The transverse-field Ising model on a polyhedron of 16 triangles and 4 quadrilaterals, at Γ = 0.5

With Pauli matrices on 14 sites, H = C − Γ Σ Xᵢ and C = Σ J ZᵢZⱼ over 32 bonds:
J = 1 on the path 1–2–…–14, 1–4, 1–6, 1–7, 2–7, 2–8, 3–8, 3–14, 4–12, 5–10, 5–11, 6–10, 7–9, 7–10, 8–13, 8–14, 9–13, 10–13, 11–13, 12–14
Bound the lowest energy E₀.

Bounds are rounded outwards (lower ones down, upper ones up), and the values g(b) are rounded down before they are summed. Errors come from the printed bounds.

C is least, −16, in 18 configurations, such as {1,3,5,7,8,10,12,13} down, which frustrates 1–7, 3–8, 5–10, 7–8, 7–10, 8–13, 10–13, 12–13. So −16 − 14×0.5 = −23 ≤ E₀ ≤ −16. Give each site half of its bonds' energy, of size at most ½Σ|J|. Xᵢ anticommutes with that, so E₀ ≥ −10×√(0.5² + 2²) − 4×√(0.5² + 3²) ≥ −32.782. That ignores frustration. Sharing out only 0.1C, and bounding the rest by C's minimum, E₀ ≥ −0.9×16 − 10×√(0.5² + 0.2²) − 4×√(0.5² + 0.3²) ≥ −22.118.

No off-diagonal element is positive, so E₀ ≥ min Hψ/ψ over configurations, for any ψ > 0 (Barta). Take ψ = r^(C/2) with r = 0.66. If flipping site i raises C by 2bᵢ, then Hψ/ψ = Σ g(bᵢ) with g(b) = −b/2 − 0.5×0.66ᵇ, which is at least −3.042 at b = 6, −2.095 at 4, −1.218 at 2, −0.5 at 0, −0.148 at −2, −0.636 at −4, −3.05 at −6. The worst configuration at each value of C:
C | configurations | down spins of the worst | Hψ/ψ
−16 | 18 | {1,3,5,7,8,10,12,13} | 6g(4) + 4g(2) + 4g(0) ≥ −19.442
−12 | 240 | {1,3,5,7,8,12} | 4g(4) + 6g(2) + 2g(0) + 2g(−2) ≥ −16.984
−8 | 1844 | {1,3,5,7,8,9,10,12,13} | 5g(4) + 4g(2) + 4g(−2) + g(−4) ≥ −16.575
−4 | 4272 | {2,4,6,7,11} | 3g(4) + 4g(2) + 3g(0) + 2g(−2) + 2g(−4) ≥ −14.225
0 | 4670 | {1,3,5,12} | 5g(4) + 4g(0) + 5g(−4) ≥ −15.655
4 | 3056 | {2,4,6,7} | 2g(4) + 3g(2) + 2g(0) + 4g(−2) + 2g(−4) + g(−6) ≥ −13.758
8 | 1464 | {1,3,5} | 3g(4) + g(2) + 2g(0) + 2g(−2) + 5g(−4) + g(−6) ≥ −15.029
12 | 592 | {1,2,5} | g(4) + 2g(2) + 2g(0) + 3g(−2) + 5g(−4) + g(−6) ≥ −12.205
16 | 174 | {1,3} | 2g(4) + 2g(0) + 2g(−2) + 6g(−4) + 2g(−6) ≥ −15.402
20 | 32 | {1,4} | 2g(2) + 5g(−2) + 4g(−4) + 3g(−6) ≥ −14.87
24 | 20 | {4} | g(4) + 4g(−2) + 5g(−4) + 4g(−6) ≥ −18.067
32 | 2 | {} | 10g(−4) + 4g(−6) ≥ −18.56
So Barta's bound is E₀ ≥ −19.442.

The eigenvector certifies −17.88028 ≤ E₀ ≤ −17.88027. It has mean X ≈ 0.36, and weight ≈ 0.88 on the 18 minima of C. Optimized Barta and Rayleigh bounds, with sizes counted after symmetry, and errors from that upper end relative to the 1.88027 that it gains below −16:
  log ψ ∝ C (1 parameter): −19.427 (82%) and −17.453 (23%)
  a weight per bond (6 parameters): −18.674 (42%) and −17.638 (13%)
  + ZᵢZⱼ at distance 2 (16 parameters, 0.2 s): −18.046 (8.8%) and −17.838 (2.2%)
  + all ZᵢZⱼ (20 parameters, 0.1 s): −18.031 (8.0%) and −17.850 (1.6%)
  + any function of each bᵢ (32 parameters, 0.3 s): −17.915 (1.8%) and −17.869 (0.60%)
Minimizing ⟨H⟩ subject only to ⟨O†O⟩ ≥ 0 needs no enumeration. It gives −19.481 (85%; 65 moments) with O spanned by 1 and single Paulis, −18.519 (34%; 174 moments) with bond ZZ too and −17.892 (0.62%; 1387 moments, 4 s) with all bond strings.

The two simple lower bounds at other fields, each retuned, with wC shared out among the sites and the rest bounded by C's minimum:
Γ | w | anticommutation ≥ | r | Barta ≥ | E₀ ≤
0.25 | 0.05 | −19.06 | 0.58 | −17.51 | −16.78
1 | 0.25 | −28.19 | 0.745 | −24.07 | −21.00
3 | 0.75 | −52.55 | 0.8713 | −47.49 | −44.27
10 | 1 | −143.75 | 0.9537 | −142.05 | −140.74